Gap of a frustration-free condensate with 4 modes

N bosons with annihilators a, b, c, d have the Hamiltonian H/N, where H = B₁†B₁ + 2B₂†B₂ + 2B₃†B₃ + 3B₄†B₄ + 3B₅†B₅ + 2B₆†B₆ and
B₁ = ab − b²
B₂ = ab − bd
B₃ = 4ab − c²
B₄ = ac − 2ad
B₅ = ac − 2bd
B₆ = b² − d²
Bound the least nonzero level Δ as N → ∞.

All bounds are rounded outwards (lower ones down, upper ones up). The percentage width comes from the printed bounds.

H is a sum of positive terms hᵢⱼ, one for each pair of particles. On monomials in the creation operators it acts by differentiation, and is an integer matrix. Two particles: H = [[35,0,0,−2,−2,−16,0], [0,6,−6,0,−6,0,0], [0,−6,12,0,0,0,0], [−1,0,0,6,0,0,−4], [−2,−6,0,0,14,0,0], [−8,0,0,0,0,4,0], [0,0,0,−4,0,0,4]] on ab,ac,ad,b²,bd,c²,d²; and H = 0 on any other pair. So a pair term has norm at most 38.898.

Upper bounds. A condensate φ on which every B vanishes has zero energy. Move one boson to an eigenvector of the weighted sum of ∇B∇Bᵀ/|φ|². That state is an eigenstate of H/N up to an error of order 1/√N, so each nonzero eigenvalue x is at least Δ. For example, by amplitudes a:b:c:d,
1:0:0:0 has [[0,0,0,0], [0,35,0,0], [0,0,6,−6], [0,0,−6,12]], x(x − 35)(x² − 18x + 36) = 0, so Δ ≤ 9 − 3√5 ≤ 2.292.
1:1:2:1 has [[47,19,−26,−14], [19,53,−38,4], [−26,−38,38,−12], [−14,4,−12,34]]/7, x(49x³ − 1204x² + 8146x − 14788) = 0, so Δ ≤ 2.941.

Lower bounds. H² sums products of pair terms that coincide (≥ 0), share one particle (T) or are disjoint (R ≥ 0). If T + tR ≥ κH for n particles and some fixed t, averaging over the n-subsets of N particles gives T + tR(n − 3)/(N − 3) ≥ κH(N − 2)/(n − 2). For large N the left side is at most H², so Δ ≥ κ/(n − 2).

Lower bounds on Δ as n grows. Knabe's version uses only the n-particle gap ε and the pair term's norm, and the other columns are κ/(n − 2):
n | largest matrix | gap ε of H ≥ | Knabe (ε − 38.898)/(n − 2) | t = 0 | t = 1 | t = 100 | seconds
3 | 19 | 0.5431 | none | fails (≈ −21) | fails (≈ −21) | fails (≈ −21) | 0.02
4 | 34 | 1.547 | none | fails (≈ −10) | fails (≈ −8.6) | fails (≈ −5.0) | 0.02
5 | 55 | 2.82 | none | fails (≈ −6.9) | fails (≈ −4.5) | 1.71 | 0.02
7 | 119 | 6.163 | none | fails (≈ −2.9) | fails (≈ −0.39) | 2.16 | 0.04
10 | 285 | 13.36 | none | fails (≈ −0.69) | 0.701 | 2.226 | 0.3

So 2.226 ≤ Δ ≤ 2.292, a width of 2.9% of the upper bound. A worst state (uncertified) at n = 10, t = 100 has mean composition 90:≈0:7:3%, against 100:0:0:0% for the best condensate above.